Gap of a valence-bond solid of spins 2 and 1

An infinite chain repeats the sites A, B, C, of spins 2, 1, 2. H = Σhᵢ has P(3) on AB, 2P(3) on BC and 3P(2) + 3P(3) + 3P(4) on CA, where P(J) projects two neighbours on total spin J. Bound the bulk gap Δ.

All bounds are rounded outwards (lower ones down, upper ones up). The percentage width comes from the printed bounds, as does the percentage after “at least”, which is rounded down.

The ground state Ω has n = 1, 1, 3 spin-½ singlets on AB, BC, CA, which caps J at 2, 2, 1, and is unique by the AKLT argument. With x = Sᵢ·Sᵢ₊₁:
AB: J = 1, 2, 3 has x = −3, −1, 2, so h = (x + 3)(x + 1)/15
BC: J = 1, 2, 3 has x = −3, −1, 2, so h = 2(x + 3)(x + 1)/15
CA: J = 0, 1, 2, 3, 4 has x = −6, −5, −3, 0, 4, so h = (x + 6)(x + 5)(x − 2)(x − 3)/60

Upper bounds. The single mode ΣuᵢSᵢᶻΩ is orthogonal to Ω. Sᵢᶻ raises a bond's total spin J by at most 1, so the bond costs K|uᵢ − uᵢ₊₁|², with K the product of the top J's probability, the mean squared matrix element and the first penalty. Correlations are ⟨SᵢᶻSⱼᶻ⟩ = (Sᵢ+1)(Sⱼ+1)/3 times −n/(n+2) for each bond between.
bond | J: probability | squared element | K | −n/(n+2)
AB | 1: 1/2, 2: 1/2 | 2 → 3: 14/45 | 7/45 | −1/3
BC | 1: 1/2, 2: 1/2 | 2 → 3: 14/45 | 14/45 | −1/3
CA | 0: 2/5, 1: 3/5 | 1 → 2: 7/6 | 21/10 | −3/5
For uᵢ = (−1)ⁱ a cell has energy 154/15 and squared norm 104/7, so Δ ≤ 539/780. Multiplying uᵢ by 3, 5, −2 on A, B, C changes these to 1337/90 and 37, so Δ ≤ 0.402. Optimizing a plane wave that alters Ω's matrix-product tensors on 1, 2, 3, 4 sites (12, 42, 210, 678 parameters, 3 s) gives Δ ≤ 0.402, 0.3685, 0.3658, 0.3655 at a phase per cell of π. On 3 sites, waves with Sᶻ = 0, 1, 2 give 0.3658, 0.3658, 0.923.

On three sites the penalized spins of the two bonds overlap by 6j symbols. The lowest sectors of h₁ + h₂ with several states in which both bonds can be penalized:
sites | total spin | bond spins | overlaps | least nonzero level
ABC | 1 | 3 × 3 | [[1/15]] | 225E² − 675E + 448 = 0, E = (45 − √233)/30
ABC | 2 | 3 × 3 | [[1/5]] | 25E² − 75E + 48 = 0, E = (15 − √33)/10
ABC | 3 | 3 × 3 | [[2/5]] | 25E² − 75E + 42 = 0, E = (15 − √57)/10
ABC | 4 | 3 × 3 | [[2/3]] | 9E² − 27E + 10 = 0, E = (9 − √41)/6
BCA | 1 | 3 × 2 | [[1/√15]] | 5E² − 25E + 28 = 0, E = (25 − √65)/10
BCA | 2 | 3 × 2,3 | [[√10/5,1/5]] | 4/5
BCA | 3 | 3 × 2,3,4 | [[2√210/35,√30/10,1/√70]] | 3
BCA | 4 | 3 × 3,4 | [[√30/6,√6/6]] | 3
CAB | 1 | 2 × 3 | [[1/√15]] | 5E² − 20E + 14 = 0, E = (10 − √30)/5
CAB | 2 | 2,3 × 3 | [[√10/5], [1/5]] | (E − 3)(25E² − 100E + 42) = 0, E = (10 − √58)/5
CAB | 3 | 2,3,4 × 3 | [[2√210/35], [√30/10], [1/√70]] | 3
CAB | 4 | 3,4 × 3 | [[√30/6], [√6/6]] | 3
Over all sectors, listed or not, the nonzero levels are at least 0.4328 on ABC; 4/5 on BCA; 0.4768 on CAB. As H² ≥ Σ(hᵢ + hᵢ₊₁)² − Σhᵢ², and h² is at most its largest weight times h, H² ≥ γH holds with γ, set by CA, equal to 4/5 + 0.4768 − 3, which is not positive.

Lower bounds. Let εₘ be the least nonzero level of m consecutive terms with open ends. Terms more than 1 apart commute, so their products are ≥ 0, and ‖h‖ ≤ 3. Squaring the block and adding its translates, as Knabe did, then gives Δ ≥ (mεₘ − 3)/(m − 1), which no length below makes positive. Gosset and Mozgunov's weights j(m + 1 − j) on the terms give (28/27)(ε₆ − 9/28) at m = 6. More flexibly, a semidefinite program makes Σᵢⱼhᵢhⱼ/(m − |i − j|) − γΣhᵢ/m + Y⊗1 − 1⊗Y ≥ 0 on the block, where Y acts on the excited states of m − 1 terms, within each total spin. Over all translates Y cancels and only distant products are missing, so H² ≥ γH and Δ ≥ γ.
m | largest matrix | εₘ ≥ | its total spin and sites | Gosset–Mozgunov | unknowns in Y | γ | seconds
2 | 3 | 0.4328 | 4, ABC | none | 5 | fails (≈ −0.56) | 0.04
3 | 12 | 0.4086 | 2, CABC | none | 51 | 0.228 | 0.2
4 | 48 | 0.4150 | 3, BCABC | none | 651 | 0.351 | 1
5 | 135 | 0.4077 | 4, ABCABC | none | 8510 | 0.3630 | 111
6 | 564 | 0.3918 | 3, CABCABC | 0.0729 | – | not run | 2

What mattered at m = 4. Each version of that inequality is limited by a worst block state (uncertified), whose products at distance 0, 1, … add up to about the best γ, in units of its energy. With Y = 0 it has 19, 26, 22, 33% of its energy on successive terms, whereas Y forces equal shares, on average over where the block starts.
version | % of its energy in the leading parts of h | products by distance | γ
Y = 0 | AB(3): 52, BC(3): 26, CA(2): 21, CA(3): 1 | 1.702, −1.768, 0.167, 0.002 | 0.103
no products beyond distance 1 | AB(3): 45, BC(3): 31, CA(2): 23, CA(3): 1 | 1.7839, −1.7356 | 0.0482
full | AB(3): 60, BC(3): 22, CA(2): 17, CA(3): 1 | 1.573, −1.351, 0.126, 0.004 | 0.351

So 0.3630 ≤ Δ ≤ 0.3655, a width of 0.68% of the upper bound. The bound from the best explicit u above is too high by at least 9.9%.